Three-index conditions on a few orbitals: doublet AlB⁺, (5e, 8o)

The bond length is set to 2.31 Å. H is the Coulomb Hamiltonian of 5 electrons in the 8 natural orbitals of a ²A₁ CASSCF/def2-SVP solution, with 6 inner orbitals (4 a₁, 1 b₁, 1 b₂) kept full. This finite model is defined by its integrals in double precision, and its lower bounds say nothing about the continuum.

Orbitals (C2v labels; main atomic weights):
1 (a₁): σ; Al 3s 44%, B 2s 39%
2 (a₁): σ*; B 2s 44%, Al 3s 42%
3 (a₁): σ; B 2p 64%, Al 3p 19%
4 (b₁), 5 (b₂): π; B 2p 76%, Al 3p 21%
6 (b₁), 7 (b₂): π*; Al 3p 72%, B 2p 23%
8 (a₁): σ*; Al 3p 57%, B 2p 19%, non-valence 10%

The determinant Φ with occupations |22100000⟩ and unpaired spins up lies at −266.0826 hartree. E is H's lowest doublet eigenvalue, in millihartree (mEh) from there, and −E will be called the correlation energy. On which orbitals must T1 and T2′ be imposed to mend the DQG lower bound?

Energy bounds are rounded outwards (lower ones down, upper ones up). The gaps and percentages that follow come from the printed numbers.

⟨H⟩ is linear in the one- and two-electron density matrices (the moments), so its minimum under conditions that every state obeys is a lower bound, here certified in interval arithmetic. The minimizing moments are called the optimum. With annihilators a, occupations n = a†a and their total N, ⟨B†B⟩ ≥ 0 for any linear combination B of monomials aa (D), a†a† (Q) or a†a (G). For aaa (T1) or a†aa (T2), the three-electron terms cancel in ⟨B†B + BB†⟩ ≥ 0. T2′ is ⟨B†B + CC†⟩ ≥ 0, where C is of type a†aa and B adds single annihilators to it. With S_z = S = 1/2, the sum rules are ⟨X(N↑ − 3)⟩ = ⟨X(N↓ − 2)⟩ = ⟨XS₊⟩ = 0 for X = 1 or a†a.

Full CI (264 ²A₁ functions) gives a state Ψ with the leading weights |22100000⟩ 0.869, |21100001⟩ 0.017, |11110100⟩ 0.012, |11101010⟩ 0.012, |20120000⟩ 0.012, |20102000⟩ 0.012 and occupations 1.929, 1.841, 0.982, 0.063, 0.063, 0.046, 0.046, 0.030. Ψ proves E ≤ −78.369 and is numerically exact, so a lower bound's gap to that is its own slack. DQG gives E ≥ −90.03 in 0.9 s, a gap of 11.661 mEh, or 15% of the correlation energy.

Restricted to k orbitals, T1 and T2′ are matrices with one row for each operator, or C(2k,3) + 2k C(2k,2) + 2k rows. The DQG optimum, with (uncertified) occupations 1.904, 1.793, 0.874, 0.144, 0.144, 0.050, 0.050, 0.041, violates them by over 10⁻⁵ on 7 of the 28 pairs, 34 of the 56 triples and 65 of the 70 quadruples of orbitals. An eigenvalue is the least value of a condition's mean square over B with coefficients of norm 1. Each line below adds the conditions on one of the most violated sets to DQG, or on all sets of a size at once, as separate matrices.
orbitals | rows | lowest eigenvalue | E ≥ | DQG gap closed
{4,6} | 32 | −0.0056 | −89.96 | 0.6%
{5,7} | 32 | −0.0056 | −89.96 | 0.6%
{1,2,3} | 116 | −0.0070 | −89.88 | 1.3%
{1,4,6} | 116 | −0.0067 | −89.92 | 0.9%
{1,5,7} | 116 | −0.0067 | −89.92 | 0.9%
{1,2,3,8} | 288 | −0.015 | −86.49 | 30%
{4,5,6,7} | 288 | −0.011 | −89.53 | 4.3%
{1,2,4,6} | 288 | −0.0094 | −89.75 | 2.4%
{1,2,5,7} | 288 | −0.0094 | −89.75 | 2.4%
all pairs | 896 | – | −89.87 | 1.4%
all triples | 6496 | – | −88.98 | 9.0%

Now grow the best of those quadruples, 1 [σ], 2 [σ*], 3 [σ] and 8 [σ*], by adding each time the orbital that exposes the lowest eigenvalue. The DQG optimum violates T1 on the set. For B = a₈↑a₂↑a₁↑ (braces are anticommutators), {B†, B} = n₁↑n₂↑n₈↑ + (1−n₁↑)(1−n₂↑)(1−n₈↑) = 1 − n₁↑ − n₂↑ − n₈↑ + n₁↑n₂↑ + n₁↑n₈↑ + n₂↑n₈↑ has the mean 0.01385 in Ψ, but −0.00015 in that optimum.
The DQG optimum violates T2′ on the set. Take B₁ = a†₂↓a₈↑a₃↑ and B₂ = a†₃↓a₈↑a₂↑.
rounded mean of | Ψ | DQG
{B₁†, B₁} = (1−n₂↓)n₃↑n₈↑ + n₂↓(1−n₃↑)(1−n₈↑) = n₂↓ − n₂↓n₃↑ − n₂↓n₈↑ + n₃↑n₈↑ | 0.0074 | 0.1114
{B₂†, B₂} = n₂↑(1−n₃↓)n₈↑ + (1−n₂↑)n₃↓(1−n₈↑) | 0.0017 | 0.0120
{B₁†, B₂} = −[n₈↑ + (1−n₈↑)]a†₃↑a†₃↓a₂↓a₂↑ = −a†₃↑a†₃↓a₂↓a₂↑ | −0.0005 | 0.0435
In the last column the cross term's size exceeds the Cauchy–Schwarz limit √(0.1114×0.0120) = 0.0366. For B = B₁ − 2B₂, ⟨B†B + BB†⟩ = 0.1114 + 4×0.0120 − 4×0.0435 = −0.0146, against 0.0162 in Ψ. With 288 rows on {1,2,3,8} (1.1 s), E ≥ −86.49: 30% of the DQG gap is closed.

Adding orbital 4, 5, 6 or 7 would expose an eigenvalue of −0.0035, −0.0035, −0.0066 or −0.0066, so 6 [π*] is next. The previous optimum violates T2′ on the enlarged set. For B = a†₆↓a₆↑a₁↓, {B†, B} = n₁↓n₆↑(1−n₆↓) + (1−n₁↓)(1−n₆↑)n₆↓ = n₆↓ + n₁↓n₆↑ − n₁↓n₆↓ − n₆↑n₆↓ has the mean 0.008 in Ψ, but −0.003 in that optimum. With 580 rows on {1,2,3,6,8} (1.5 s), E ≥ −86.16: 33% of the DQG gap is closed.

Adding orbital 4, 5 or 7 would expose an eigenvalue of −0.010, −0.0064 or −0.0086, so 4 [π] is next. The previous optimum violates T2′ on the enlarged set. For B = a†₆↑a₆↓a₄↓, {B†, B} = n₄↓(1−n₆↑)n₆↓ + (1−n₄↓)n₆↑(1−n₆↓) = n₆↑ − n₄↓n₆↑ + n₄↓n₆↓ − n₆↑n₆↓ has the rounded mean 0.000 in Ψ, but −0.004 in that optimum. With 1,024 rows on {1,2,3,4,6,8} (3.4 s), E ≥ −84.35: 49% of the DQG gap is closed.

Adding orbital 5 or 7 would expose an eigenvalue of −0.010 or −0.0066, so 5 [π] is next. The previous optimum violates T1 on the enlarged set. Take B₁ = a₅↑a₄↑a₂↑, B₂ = a₆↑a₅↑a₁↑ and B₃ = a₅↑a₄↑a₁↑.
rounded mean of | Ψ | optimum
{B₁†, B₁} = n₂↑n₄↑n₅↑ + (1−n₂↑)(1−n₄↑)(1−n₅↑) = 1 − n₂↑ − n₄↑ − n₅↑ + n₂↑n₄↑ + n₂↑n₅↑ + n₄↑n₅↑ | 0.0315 | 0.0338
{B₂†, B₂} = n₁↑n₅↑n₆↑ + (1−n₁↑)(1−n₅↑)(1−n₆↑) | 0.0155 | 0.0128
{B₃†, B₃} = n₁↑n₄↑n₅↑ + (1−n₁↑)(1−n₄↑)(1−n₅↑) | 0.0106 | 0.0055
{B₁†, B₂} = −[n₅↑ + (1−n₅↑)]a†₂↑a†₄↑a₆↑a₁↑ = −a†₂↑a†₄↑a₆↑a₁↑ | 0.0091 | 0.0089
{B₁†, B₃} = [n₄↑n₅↑ − (1−n₄↑)(1−n₅↑)]a†₂↑a₁↑ = −(1 − n₄↑ − n₅↑)a†₂↑a₁↑ | −0.0107 | −0.0128
{B₂†, B₃} = −[n₁↑n₅↑ − (1−n₁↑)(1−n₅↑)]a†₆↑a₄↑ = (1 − n₁↑ − n₅↑)a†₆↑a₄↑ | −0.0005 | 0.0039
For B = B₁ − B₂ + 2B₃, the last column gives ⟨B†B + BB†⟩ = 0.0338 + 0.0128 + 4×0.0055 − 2×0.0089 − 4×0.0128 − 4×0.0039 = −0.0160, against 0.0304 in Ψ. With 1,652 rows on {1,2,3,4,5,6,8} (4.9 s), E ≥ −83.21: 58% of the DQG gap is closed.

Orbital 7 [π*] comes last. The previous optimum violates T1 on the enlarged set. Take B₁ = a₅↑a₃↑a₂↑, B₂ = a₇↑a₃↑a₁↑ and B₃ = a₇↑a₂↑a₁↑.
rounded mean of | Ψ | optimum
{B₁†, B₁} = n₂↑n₃↑n₅↑ + (1−n₂↑)(1−n₃↑)(1−n₅↑) = 1 − n₂↑ − n₃↑ − n₅↑ + n₂↑n₃↑ + n₂↑n₅↑ + n₃↑n₅↑ | 0.01032 | 0.01316
{B₂†, B₂} = n₁↑n₃↑n₇↑ + (1−n₁↑)(1−n₃↑)(1−n₇↑) | 0.01240 | 0.01250
{B₃†, B₃} = n₁↑n₂↑n₇↑ + (1−n₁↑)(1−n₂↑)(1−n₇↑) | 0.00623 | 0.00498
{B₁†, B₂} = [n₃↑ + (1−n₃↑)]a†₂↑a†₅↑a₇↑a₁↑ = a†₂↑a†₅↑a₇↑a₁↑ | −0.00915 | −0.01102
{B₁†, B₃} = −[n₂↑ + (1−n₂↑)]a†₃↑a†₅↑a₇↑a₁↑ = −a†₃↑a†₅↑a₇↑a₁↑ | −0.00001 | −0.00191
{B₂†, B₃} = [n₁↑n₇↑ − (1−n₁↑)(1−n₇↑)]a†₃↑a₂↑ = −(1 − n₁↑ − n₇↑)a†₃↑a₂↑ | −0.00387 | −0.00316
For B = B₁ + B₂ + B₃, the last column gives ⟨B†B + BB†⟩ = 0.01316 + 0.01250 + 0.00498 − 2×0.01102 − 2×0.00191 − 2×0.00316 = −0.00154, against 0.00289 in Ψ.
The previous optimum violates T2′ on the enlarged set. Take B₁ = a†₅↓a₅↑a₃↑ and B₂ = a†₇↓a₇↑a₃↑.
rounded mean of | Ψ | optimum
{B₁†, B₁} = n₃↑n₅↑(1−n₅↓) + (1−n₃↑)(1−n₅↑)n₅↓ = n₅↓ + n₃↑n₅↑ − n₃↑n₅↓ − n₅↑n₅↓ | 0.0094 | 0.0115
{B₂†, B₂} = n₃↑n₇↑(1−n₇↓) + (1−n₃↑)(1−n₇↑)n₇↓ | 0.0086 | 0.0050
{B₁†, B₂} = [n₃↑ + (1−n₃↑)]a†₅↑a†₇↓a₇↑a₅↓ = a†₅↑a†₇↓a₇↑a₅↓ | −0.0087 | −0.0107
In the last column the cross term's size exceeds the Cauchy–Schwarz limit √(0.0115×0.0050) = 0.0076. For B = B₁ + B₂, ⟨B†B + BB†⟩ = 0.0115 + 0.0050 − 2×0.0107 = −0.0049, against 0.0006 in Ψ. With 2,496 rows on {1,2,3,4,5,6,7,8} (11 s), E ≥ −78.670: 97% of the DQG gap is closed, and 0.301 mEh (0.38% of the correlation energy) is left.

So 6 of the 8 orbitals, with 41% of the rows, bring 50% of what all 8 gain.